Entropy of a four-state model with anisotropic exclusions on the square lattice

Each site of the infinite square lattice is in one of the states a, b, c, d. Neighbours along x may not form the pairs ad, bc or cd, and neighbours along y must form one of the pairs ad, bc, cc, cd, in either order. All allowed configurations have weight 1. Bound κ = lim Z^(1/N), where Z sums these weights on a rectangle of N sites with free boundaries. The entropy per site is ln κ.

Bounds are rounded outwards (lower ones down, upper ones up), and the gaps between them come from the printed numbers.

Let λₙ and μₙ be the growth factors of Z per row on an open strip and on a cylinder, with rows of n sites along y. Building Z column by column instead uses a matrix S that is symmetric, because the weights are mirror symmetric. Rayleigh's principle for S, with half of a strip as trial vector, gives κ^(n−m) ≥ λₙ/λₘ for odd m < n, and tr Sⁿ gives κⁿ ≤ μₙ for even n (Calkin–Wilf).

Each growth factor is the top eigenvalue of a transfer matrix T. Rows equivalent under spatial symmetry form one class, as do those joined by a slash, which continue alike. Entry (i, j) sums the weights of all rows of class j that can follow one of class i. Rows that are forbidden, or that nothing can follow, are left out.

Strip of 1, on a, b, c, d: T = [1 1 1 0; 1 1 0 1; 1 0 1 0; 0 1 0 1] has the characteristic factor x² − 3x + 1, so λ₁ = (3 + √5)/2 ≈ 2.6180.
Strip of 2, on ad/bc/cd, cc: T = [3 0; 0 1], so λ₂ = 3. Closing it changes nothing, so μ₂ = λ₂.
Strip of 3, on ada/adc/cbc/cdc, bcb/bcd/dad/dcd, bcc/ccd, ccc: T = [5 0 0 0; 0 5 0 0; 0 0 2 0; 0 0 0 1], so λ₃ = 5.
Cylinder of 3, on bcc, ccc, ccd: T = [1 0 1; 0 1 0; 1 0 1], so μ₃ = 2.
Strip of 4, on adad/adcb/adcd/bcbc/bcdc/cbcd/cdad/cdcd, adcc/cbcc/ccdc, bccb/bccd/dccd, bccc/cccd, cccc: T = [8 0 0 0 0; 0 3 0 0 0; 0 0 4 0 0; 0 0 0 2 0; 0 0 0 0 1], so λ₄ = 8.
Cylinder of 4, on adad/adcd/bcbc/bcdc/cdcd, bccc/cccd, cccc: T = [7 0 0; 0 2 0; 0 0 1], so μ₄ = 7.

Each eigenvalue lies between a Rayleigh quotient and the largest ratio (Tv)ᵢ/vᵢ of a positive vector (Collatz–Wielandt), and what follows uses those enclosures unrounded, or the exact values. The table takes the best m, and gives the least gap so far in ln κ over the entropy, Δ ≈ 0.481 per site. The time at n = 5 includes finding μ₅.
n | m | κ ≥ | κ ≤ | gap/Δ | time
2 | 1 | 1.1458 | 1.7321 | 86% | <0.01 s
3 | 1 | 1.3819 | – | 47% | <0.01 s
4 | 3 | 1.6000 | 1.6266 | 3.4% | <0.01 s
5 | 3 | 1.6124 | – | 1.8% | 0.03 s
6 | 5 | 1.6153 | 1.6189 | 0.46% | 0.06 s
7 | 5 | 1.6172 | – | 0.22% | 0.05 s
8 | 7 | 1.61764 | 1.61813 | 0.063% | 1 s
9 | 7 | 1.61791 | – | 0.028% | 1 s

Parity matters here: λ₃/λ₂ = 1.667 exceeds κ and μ₃^(1/3) = 1.260 is below κ. The trial vector may also weight the states a, b, c, d along each side of the strip: (1, 0, 2, 0) lifts √(λ₃/λ₁) from 1.3819 to 1.6124, and (2, 1, 3, 3) lifts √(λ₅/λ₃) from 1.61245 to 1.61791. Strips and cylinders with rows along x give 1.6091 ≤ κ ≤ 1.6192 up to n = 6.

Altogether 1.61791 ≤ κ ≤ 1.61813, so 0.48113 ≤ ln κ ≤ 0.48128. With activities exp(∓0.05) for state a, μ₈ gives κ ≤ 1.60725 and κ ≤ 1.62964. By convexity, with κ ≥ 1.61791, its share ρ of the sites obeys 0.132 ≤ ρ ≤ 0.145.